Quantum Max Cut on a triangulated polyhedron with 12 vertices, with weights

On 12 qubits, hᵢⱼ = (1 − SWAPᵢⱼ)/2 projects on a singlet. Bound the top eigenvalue λ of Σ w hᵢⱼ over the 30 edges:
w = 3 on 1–6, 2–4, 7–9, 10–12
w = 2 on 1–3, 1–5, 2–3, 2–5, 3–12, 4–7, 4–8, 4–12, 5–7, 6–7, 6–11, 6–12, 8–9, 8–10, 9–11, 10–11
w = 1 on 1–2, 3–4, 3–6, 4–5, 5–6, 7–8, 7–11, 8–12, 9–10, 11–12

Bounds are rounded outwards (lower ones down, upper ones up). Percentages come from the printed bounds, and the share of λ that the matching achieves is rounded down.

Any state's score bounds λ from below. A maximum cut, {1,2,7,8,11,12} | {3,4,5,6,9,10}, misses 1–2, 3–4, 3–6, 4–5, 5–6, 7–8, 7–11, 8–12, 9–10, 11–12, and scores 44/2 as a product state. Singlets on the matching 1–6, 2–4, 3–12, 5–7, 8–9, 10–11 leave 1/4 on the other edges, and score 14 + 40/4 = 24.

From above, a star of d edges has Σh ≤ (d+1)/2, so the positive parts of 2⟨h⟩ − 1 form a fractional matching. Its dual, yᵢ + yⱼ ≥ w with y = 2 on {4,6,9,10} and 1 on {1,2,3,5,7,12} (0 elsewhere), gives λ ≤ (54 + 14)/2 = 34.

Squares of Hermitian operators are nonnegative, and expand by h² = h and {hᵢⱼ, hᵢₖ} = (hᵢⱼ + hᵢₖ − hⱼₖ)/2. Images are under the 8 symmetries generated by (1 2)(4 6)(8 11), (3 5)(7 12)(9 10) and (1 10 2 9)(3 8 5 11)(4 7 6 12).
  (10 − h₁,₂ − 5(h₁,₃ + h₁,₅) − 6h₁,₆)² = 100 − 11h₁,₂ − 45(h₁,₃ + h₁,₅) − 51h₁,₆ − 2.5(h₂,₃ + h₂,₅) − 3h₂,₆ − 12.5h₃,₅ − 15(h₃,₆ + h₅,₆), weight 9, 4 images
  (4 − 2(h₁,₃ + h₂,₃ + h₃,₁₂) − (h₃,₄ + h₃,₆))² = 16 − 6(h₁,₃ + h₂,₃ + h₃,₁₂) − 3.5(h₃,₄ + h₃,₆) − 2(h₁,₂ + h₁,₁₂ + h₂,₁₂) − (h₁,₄ + h₁,₆ + h₂,₄ + h₂,₆ + h₄,₁₂ + h₆,₁₂) − 0.5h₄,₆, weight 19, 4 images
  (10 − 4h₁,₆ − 3(h₆,₇ + h₆,₁₂) − 6h₆,₁₁)² = 100 − 40h₁,₆ − 31.5(h₆,₇ + h₆,₁₂) − 54h₆,₁₁ − 6(h₁,₇ + h₁,₁₂) − 12h₁,₁₁ − 9(h₇,₁₁ + h₁₁,₁₂) − 4.5h₇,₁₂, weight 8, 4 images
The weighted sum is ≥ 0, with constant 4×9×100 + 4×19×16 + 4×8×100 = 8016. Dropping non-edges, each coefficient of −h should reach 272w:
  1–2, 9–10: 2×9×11 + 2×19×2 = 274
  8 edges like 1–3: 9×45 + 9×2.5 + 19×6 = 541.5, short by 2.5 each
  1–6, 2–4, 7–9, 10–12: 9×51 + 2×19×1 + 8×40 = 817
  8 edges like 3–4: 9×15 + 19×3.5 + 8×9 = 273.5
  3–12, 4–8, 5–7, 6–11: 19×6 + 8×54 = 546
  4–7, 4–12, 6–7, 6–12: 2×19×1 + 2×8×31.5 = 542, short by 2 each
Since h ≤ 1, λ ≤ (8016 + 28)/272 < 29.5736.

Diagonalization certifies 28.0325 ≤ λ ≤ 28.0326. Measured from the lower end, the stars are 21% off and these squares 5.5%. At level k of a hierarchy, a semidefinite program finds the best sum of squares of degree-k polynomials in Paulis or swaps:
  Pauli level 1 (15 moments): λ ≤ 39.0001, 39% off
  swap level 1 (243 moments): λ ≤ 28.4263, 1.4% off
  Pauli level 2 (243 moments, 0.2 s): λ ≤ 28.1975, 0.59% off

Uncertified ⟨h⟩ at swap level 1 (in brackets, the top eigenstate), for one edge of each symmetry class: 0.08 (0.07) on 1–2, 0.63 (0.63) on 1–3, 0.67 (0.66) on 1–6, 0.08 (0.06) on 3–4, 0.67 (0.63) on 3–12, 0.51 (0.54) on 4–7.

Total spin 6 scores 0. For each lower total spin S, the top eigenvalue, and its bound from swap level 1 with ⟨hS²⟩ = S(S+1)⟨h⟩ imposed:
  S = 5, irrep [11,1], dimension 12 − 1 = 11: x/2 ≈ 8.117, where x³ − 30x² + 256x − 528 = 0; bound 8.130
  S = 4, irrep [10,2], dimension 66 − 12 = 54: 14.937; bound 15.363
  S = 3, irrep [9,3], dimension 220 − 66 = 154: 20.163; bound 21.002
  S = 2, irrep [8,4], dimension 495 − 220 = 275: 24.365; bound 24.910
  S = 1, irrep [7,5], dimension 792 − 495 = 297: 26.784; bound 27.365
  S = 0, irrep [6,6], dimension 924 − 792 = 132: 28.033; bound 28.427
Only S = 0 has a bound reaching λ.

By the printed squares alone, the matching achieves 24/29.5736 ≥ 81.1% of λ.